Testing the harmonic approximation for a Morse-like well

(a) A particle on the line has H = −d²/dx² + V with V = (1/2)e^(−4x) − 4e^(−3x) (ħ²/2m = 1). E₀ is its lowest energy. Let C be the estimate of E₀ from the harmonic approximation at the minimum of V. Prove or refute the claim E₀ ≥ C.
(b) As in (a), with V = e^(−4x) − 4e^(−3x).

Bounds are rounded outwards (lower ones down, upper ones up), and in the proof C is rounded towards E₀. Gaps and percentages come from the rounded numbers as printed.

(a) Put y = e^(−x) > 0, so that y′ = −y and V = y⁴/2 − 4y³.

V has its least value −216 at y = 6, where its second derivative in x is 2592. So C = −216 + 36 = −180.

Take ψ = φ = y^(69/2) e^(−6y), so that ψ′/φ = 6y − 69/2. Averaging over the normalized φ², ⟨yⁿ⁺¹⟩/⟨yⁿ⟩ = (n + 69)/12, so ⟨y⟩ = 23/4, ⟨y²⟩ = 805/24, ⟨y³⟩ = 57155/288 and ⟨y⁴⟩ = 57155/48. Then
  kinetic = ⟨36y² − 414y + 4761/4⟩ = 2415/2 − 4761/2 + 4761/4 = 69/4
  potential = ⟨y⁴/2 − 4y³⟩ = 57155/96 − 57155/72 = −57155/288
and E₀ ≤ 69/4 − 57155/288 = −52187/288 < −181.2. That is less than C, so the claim is false.

A valid lower bound. For real W(x), integrating ‖ψ′ + Wψ‖² by parts gives H = A†A + U, with A = d/dx + W and U = V + W′ − W². As A†A ≥ 0, E₀ ≥ inf U, and a number lies under U if the difference can be written with no negative term. With W = by² + a, U = (1/2 − b²)y⁴ − 4y³ − (2ab + 2b)y² − a², and inf U is largest near a = 13.7 and b = −0.408. For W = 68/5 − 2y²/5,
  W′ = 4y²/5 and W² = 4y⁴/25 − 272y²/25 + 4624/25
  U = 17y⁴/50 − 4y³ + 292y²/25 − 4624/25
  U + 188 = 17y⁴/50 − 4y³ + 292y²/25 + 76/25 = (17/50)(y² − 100y/17 − 1/4)² + (29/340)(y − 170/29)² + 407/4640 ≥ 0
so E₀ ≥ −188.

So −188.0 ≤ E₀ ≤ −181.2, a gap of 20% of the zero-point energy (34.6). Numerically (uncertified) E₀ ≈ −181.44. On the same scale the lower bound misses it by 19%, and the upper by 0.69%. C = −180 lies above the numerical E₀ by 4.2% of that scale.

(b) Put y = e^(−x) > 0, so that y′ = −y and V = y⁴ − 4y³.

V has its least value −27 at y = 3, where its second derivative in x is 324. So C = −27 + √162 = 9√2 − 27 > −14.28.

Take ψ = φ = y^(21/2) e^(−4y), so that ψ′/φ = 4y − 21/2. Averaging over the normalized φ², ⟨yⁿ⁺¹⟩/⟨yⁿ⟩ = (n + 21)/8, so ⟨y⟩ = 21/8, ⟨y²⟩ = 231/32, ⟨y³⟩ = 5313/256 and ⟨y⁴⟩ = 15939/256. Then
  kinetic = ⟨16y² − 84y + 441/4⟩ = 231/2 − 441/2 + 441/4 = 21/4
  potential = ⟨y⁴ − 4y³⟩ = 15939/256 − 5313/64 = −5313/256
and E₀ ≤ 21/4 − 5313/256 = −3969/256 < −15.50. That is less than C, so the claim is false.

A valid lower bound. With W = by² + a, U = (1 − b²)y⁴ − 4y³ − (2ab + 2b)y² − a², and inf U is largest near a = 4.20 and b = −0.577. For W = 21/5 − 3y²/5,
  W′ = 6y²/5 and W² = 9y⁴/25 − 126y²/25 + 441/25
  U = 16y⁴/25 − 4y³ + 156y²/25 − 441/25
  U + 18 = 16y⁴/25 − 4y³ + 156y²/25 + 9/25 = (16/25)(y² − 25y/8 − 1/16)² + (7/100)(y − 25/14)² + 47/350 ≥ 0
so E₀ ≥ −18.

So −18.00 ≤ E₀ ≤ −15.50, a gap of 22% of the zero-point energy (11.3). Numerically (uncertified) E₀ ≈ −15.718. On the same scale the lower bound misses it by 20%, and the upper by 1.9%. C ≈ −14.272 lies above the numerical E₀ by 13% of that scale.